Freezing one spin at a time: a lower bound for 9H-purine in the Hubbard model

The molecule is C₅H₄N₄, with the SMILES c1ncc2nc[nH]c2n1. Its nine heavy atoms, numbered in that order, have one π orbital each, and the 10 bonds are 1–2–…–9, 1–9 and 4–8. The Hamiltonian is H = −t Σ hᵢⱼ + Σ εᵢnᵢ + U Σ nᵢ↑nᵢ↓, where hᵢⱼ = Σσ (c†ᵢσ cⱼσ + h.c.) hops along a bond. Here t = 1 and U = 1, so energies are in units of t. The site energy εᵢ is −0.5 on nitrogens 2, 5 and 9, −2 on nitrogen 7, and 0 elsewhere.

We bound E₀, the lowest energy of this finite lattice model with 10 π electrons, from below using only 9×9 matrices.

Bounds are rounded outwards (lower ones down, upper ones up), unless marked “about”. Gaps and percentages come from the printed numbers.

The Hückel levels are −2.980, −2.064, −1.593, −1.132, −0.741, 0.703, 1, 1.279 and 2.027, so 10 free electrons close a shell below a gap of 1.444. Minimizing the one-body part and the interaction separately gives about −16.02. From above, the best determinant found gives −14.0910 and a Lanczos vector of spin 0 over 15,876 determinants gives E₀ ≤ −14.2159, a correlation energy of 0.1249.

Every multiplet has a state with five electrons of each spin. Write H = H↑ + H↓, where H↑ has the up spins' one-body terms and half of the interaction. The down electrons don't move in H↑ (a Falicov–Kimball model), so its minimum is found by freezing them on five atoms, raising those by 0.5, and filling the lowest five levels. H↓ has the same minimum. There are 126 patterns, and all were bounded in interval arithmetic in 0.01 s. These are the lowest eight and the highest two. A bond is cut if just one of its ends holds a frozen electron.

frozen on | equivalent patterns | bonds cut | moving electrons there | energy ≥
{1, 3, 4, 6, 8} | 1 | 8 | 1.99 | −7.4545
{1, 2, 3, 6, 8} | 1 | 7 | 2.10 | −7.4006
{1, 3, 6, 8, 9} | 1 | 7 | 2.11 | −7.3956
{1, 3, 5, 6, 8} | 1 | 9 | 2.12 | −7.3851
{1, 2, 4, 6, 8} | 1 | 8 | 2.17 | −7.3661
{1, 2, 3, 4, 6} | 1 | 5 | 2.20 | −7.3577
{1, 3, 4, 6, 9} | 1 | 7 | 2.20 | −7.3575
{1, 4, 6, 8, 9} | 1 | 6 | 2.19 | −7.3556
{1, 2, 5, 7, 9} | 1 | 6 | 2.95 | −6.9734
{2, 4, 5, 7, 9} | 1 | 9 | 2.92 | −6.9615

With {1, 3, 4, 6, 8} frozen, the filled levels are −2.825, −1.855, −1.416, −1.010 and −0.349, and the next is 1.074. Before rounding, the filled levels add up to the table's first energy, so E₀ ≥ 2×(−7.4545) = −14.9090. That closes 62% of the distance from −16.02 to the upper bound and leaves 555% of the correlation energy.

Nothing yet makes the frozen and the moving electrons share one density, as the two spins do at Sᶻ = 0 in any multiplet. Adding Σ wᵢ(nᵢ↑ − nᵢ↓) to H↑ and subtracting it from H↓ leaves H unchanged, and keeps the halves mirror images. A moving electron now pays wᵢ and a frozen one −wᵢ. The table gives densities per spin and atom for the pattern above, each rounded on its own, and tuned values of w, with w₁ = 0.

atom | frozen | moving | trial state | w
1 | 1 | 0.36 | 0.46 | 0
2 | 0 | 0.69 | 0.59 | 0.08
3 | 1 | 0.39 | 0.46 | 0
4 | 1 | 0.50 | 0.51 | 0.01
5 | 0 | 0.73 | 0.63 | 0.1
6 | 1 | 0.33 | 0.45 | −0.01
7 | 0 | 0.88 | 0.84 | 0.19
8 | 1 | 0.40 | 0.47 | 0
9 | 0 | 0.70 | 0.59 | 0.09

lowest patterns now | bonds cut | filled levels' sum ≥ | Σw over the pattern | energy ≥
{1, 3, 5, 8, 9} | 7 | −6.9472 | 0.19 | −7.1372
{2, 4, 6, 7, 9} | 9 | −6.7755 | 0.36 | −7.1355
{1, 3, 5, 7, 8} | 9 | −6.8443 | 0.29 | −7.1343
{2, 4, 5, 6, 9} | 7 | −6.8632 | 0.27 | −7.1332
{1, 2, 3, 5, 8} | 7 | −6.9522 | 0.18 | −7.1322
{2, 3, 5, 8, 9} | 7 | −6.8614 | 0.27 | −7.1314

So E₀ ≥ 2×(−7.1372) = −14.2744, and the gap shrinks by 92%, to 47% of the correlation energy. For other electron numbers N the same steps give:

U | N | a lowest pattern at w = 0 | bonds cut | E₀ ≥ | with tuned w | E₀ ≤ (determinant)
1 | 8 | {1, 3, 6, 8} | 9 | −14.545 | −13.717 | −13.483
1 | 12 | {1, 2, 4, 5, 6, 8} | 6 | −12.142 | −11.739 | −11.493